Charge transfer with four strictly correlated electrons on 8 sites of a face-centred cubic lattice

A finite lattice model has four electrons, at most one per site. With coordinates in units of 1/√2, the sites are A (3,2,0), B (2,0,1), C (1,1,1), D (3,1,1), E (2,2,1), F (1,0,2), G (0,1,2), H (2,1,2). The Coulomb pair energy 100/r is rounded to w = 100, 71, 58, 45, 41, 38 at squared distances r² = 1, 2, 3, 5, 6, 7. For 0 ≤ x ≤ 0.9 the mean occupations are ρ = A 0.9 − x, B 0.6, C 1 − x, D 0.3, E 0.5, F 0.1 + x, G 0.6, H x. A plan is a mixture of configurations (lists of occupied sites) with these means, and V(x) is the least mean repulsion of any plan.

The pair energies are
   B   C   D   E   F   G   H
A 58  58 100 100  41  38  58
B    100 100  71 100  58 100
C         71 100 100 100 100
D            100  58  45 100
E                 58  58 100
F                    100 100
G                         71

Lower bounds. For a potential u on the sites, let c be the least of repulsion minus summed u over the 70 configurations. Averaging over a plan gives V(x) ≥ c + Σ u_i ρ_i(x), a line of slope u_F + u_H − u_A − u_C. Each u below is optimal at the stated x, and a configuration that attains c is in brackets.
1. At x = 0, u = (13, 43, 104, 43, 75, 13, 0, 56) has c = 487 − 235 = 252 (ABCE) and Σuρ = 193.2 − 48x, so V ≥ 445.2 − 48x.
2. At x = 0.9, u = (0, 127, 140, 72, 85, 156, 85, 169) has c = 457 − 465 = −8 (ACFH) and Σuρ = 346.9 + 185x, so V ≥ 338.9 + 185x.
3. Lines 1 and 2 cross at x ≈ 0.46, where u = (0, 94, 136, 62, 75, 94, 62, 107) has c = 412 − 292 = 120 (ABCG) and Σuρ = 295.1 + 65x, so V ≥ 415.1 + 65x.
4. Lines 1 and 3 cross at x ≈ 0.27, where u = (0, 62, 104, 30, 75, 45, 13, 75) has c = 412 − 179 = 233 (ABCG) and Σuρ = 200 + 16x, so V ≥ 433 + 16x.
5. Lines 2 and 3 cross at x ≈ 0.64, where u = (0, 98, 101, 72, 75, 104, 33, 117) has c = 383 − 248 = 135 (ABGH) and Σuρ = 249.1 + 120x, so V ≥ 384.1 + 120x.
6. Lines 1 and 4 cross at x ≈ 0.19, where u = (16, 49, 104, 49, 75, 16, 0, 62) has c = 487 − 244 = 243 (ABCE) and Σuρ = 201.6 − 42x, so V ≥ 444.6 − 42x.
7. Lines 3 and 4 cross at x ≈ 0.37, where u = (0, 62, 104, 30, 75, 62, 30, 75) has c = 412 − 196 = 216 (ABCG) and Σuρ = 211.9 + 33x, so V ≥ 427.9 + 33x.
8. Lines 3 and 5 cross at x ≈ 0.56, where u = (0, 114, 136, 72, 75, 104, 52, 117) has c = 383 − 283 = 100 (ABGH) and Σuρ = 305.1 + 85x, so V ≥ 405.1 + 85x.
9. Lines 2 and 5 cross at x ≈ 0.70, where u = (0, 98, 101, 72, 75, 117, 46, 130) has c = 383 − 274 = 109 (ABGH) and Σuρ = 258.2 + 146x, so V ≥ 367.2 + 146x.
10. Lines 2 and 9 cross at x ≈ 0.73, where u = (0, 127, 130, 72, 75, 146, 75, 159) has c = 383 − 361 = 22 (ABGH) and Σuρ = 324.9 + 175x, so V ≥ 346.9 + 175x.

Upper bounds. At both ends, and wherever the highest line changes, a plan attains it:
x = 0: 0.3 ABCE + 0.3 ABCG + 0.2 ACDG + 0.1 ACEF + 0.1 CDEG costs 0.3·487 + 0.3·412 + 0.2·412 + 0.1·457 + 0.1·474 = 445.2.
Lines 1 and 6, x = 0.6/6 = 0.1: 0.3 ABCG + 0.2 ABCE + 0.2 CDEF + 0.1 ABEG + 0.1 ACDG + 0.1 ACGH costs 0.3·412 + 0.2·487 + 0.2·487 + 0.1·383 + 0.1·412 + 0.1·425 = 440.4.
Lines 6 and 4, x = 11.6/58 = 0.2: 0.3 ABCG + 0.3 CDEF + 0.2 ABEG + 0.1 ABCH + 0.1 ACGH costs 0.3·412 + 0.3·487 + 0.2·383 + 0.1·474 + 0.1·425 = 436.2.
Lines 4 and 7, x = 5.1/17 = 0.3: 0.3 ABCG + 0.3 CDEF + 0.1 ABEG + 0.1 ABGH + 0.1 ACFH + 0.1 BEGH costs 0.3·412 + 0.3·487 + 0.1·383 + 0.1·383 + 0.1·457 + 0.1·458 = 437.8.
Lines 7 and 3, x = 12.8/32 = 0.4: 0.3 CDEF + 0.2 ABCG + 0.2 ABGH + 0.1 ACFH + 0.1 BEFG + 0.1 BEGH costs 0.3·487 + 0.2·412 + 0.2·383 + 0.1·457 + 0.1·445 + 0.1·458 = 441.1.
Lines 3 and 8, x = 10/20 = 0.5: 0.2 ABGH + 0.2 ACFH + 0.2 BEFG + 0.2 CDEF + 0.1 BCDG + 0.1 BEGH costs 0.2·383 + 0.2·457 + 0.2·445 + 0.2·487 + 0.1·474 + 0.1·458 = 447.6.
Lines 8 and 5, x = 21/35 = 0.6: 0.3 BEFG + 0.2 ABGH + 0.2 CDFH + 0.1 ACFH + 0.1 BEGH + 0.1 CDEF costs 0.3·445 + 0.2·383 + 0.2·529 + 0.1·457 + 0.1·458 + 0.1·487 = 456.1.
Lines 5 and 9, x = 16.9/26 = 0.65: 0.3 BEFG + 0.25 CDFH + 0.15 ABGH + 0.1 ACFH + 0.1 BEGH + 0.05 BEFH + 0.05 DEFG costs 0.3·445 + 0.25·529 + 0.15·383 + 0.1·457 + 0.1·458 + 0.05·529 + 0.05·419 = 462.1.
Lines 9 and 10, x = 20.3/29 = 0.7: 0.3 BEFG + 0.2 CDFH + 0.1 ABGH + 0.1 ACFH + 0.1 BEFH + 0.1 BEGH + 0.1 DFGH costs 0.3·445 + 0.2·529 + 0.1·383 + 0.1·457 + 0.1·529 + 0.1·458 + 0.1·474 = 469.4.
Lines 10 and 2, x = 8/10 = 0.8: 0.2 BEFG + 0.2 BEFH + 0.2 DFGH + 0.1 ACFH + 0.1 BEGH + 0.1 BFGH + 0.1 CDFH costs 0.2·445 + 0.2·529 + 0.2·474 + 0.1·457 + 0.1·458 + 0.1·529 + 0.1·529 = 486.9.
x = 0.9: 0.3 BEFH + 0.2 BFGH + 0.2 DFGH + 0.1 BEFG + 0.1 CDFH + 0.1 EFGH costs 0.3·529 + 0.2·529 + 0.2·474 + 0.1·445 + 0.1·529 + 0.1·487 = 505.4.
Mixing neighbouring plans attains it in between, so V is exact throughout. Its greatest sag below its end-to-end chord is 31.04, and relative to that the largest gap was 69% with 2 lines, 16% with 3, 13% with 4, 4.1% with 5 to 7, 3.8% with 8 and 2.4% with 9.

At a kink two potentials are optimal, so their difference stops a combination of counts n from fluctuating:
x | slope | in every optimal plan
0.1 | −48 → −42 | 2n(BDH) + n(AF) = 3
0.2 | −42 → 16 | 16n(F) − 13n(CE) − 29n(A) − 32n(D) = −42, and also n(AD) = 1
0.3 | 16 → 33 | n(FG) = 1
0.4 | 33 → 65 | n(AE) = 1
0.5 | 65 → 85 | 2n(B) + n(DFH) − n(G) = 2, and also n(ABCE) = 2
0.6 | 85 → 120 | 35n(C) + 19n(G) + 16n(B) = 35, and also n(BC) = 1
0.65 | 120 → 146 | n(FGH) = 2
0.7 | 146 → 175 | n(ADE) = 1
0.8 | 175 → 185 | n(ABD) = 1
For any bias b between −42 and 16, V(x) − bx is least at x = 0.2.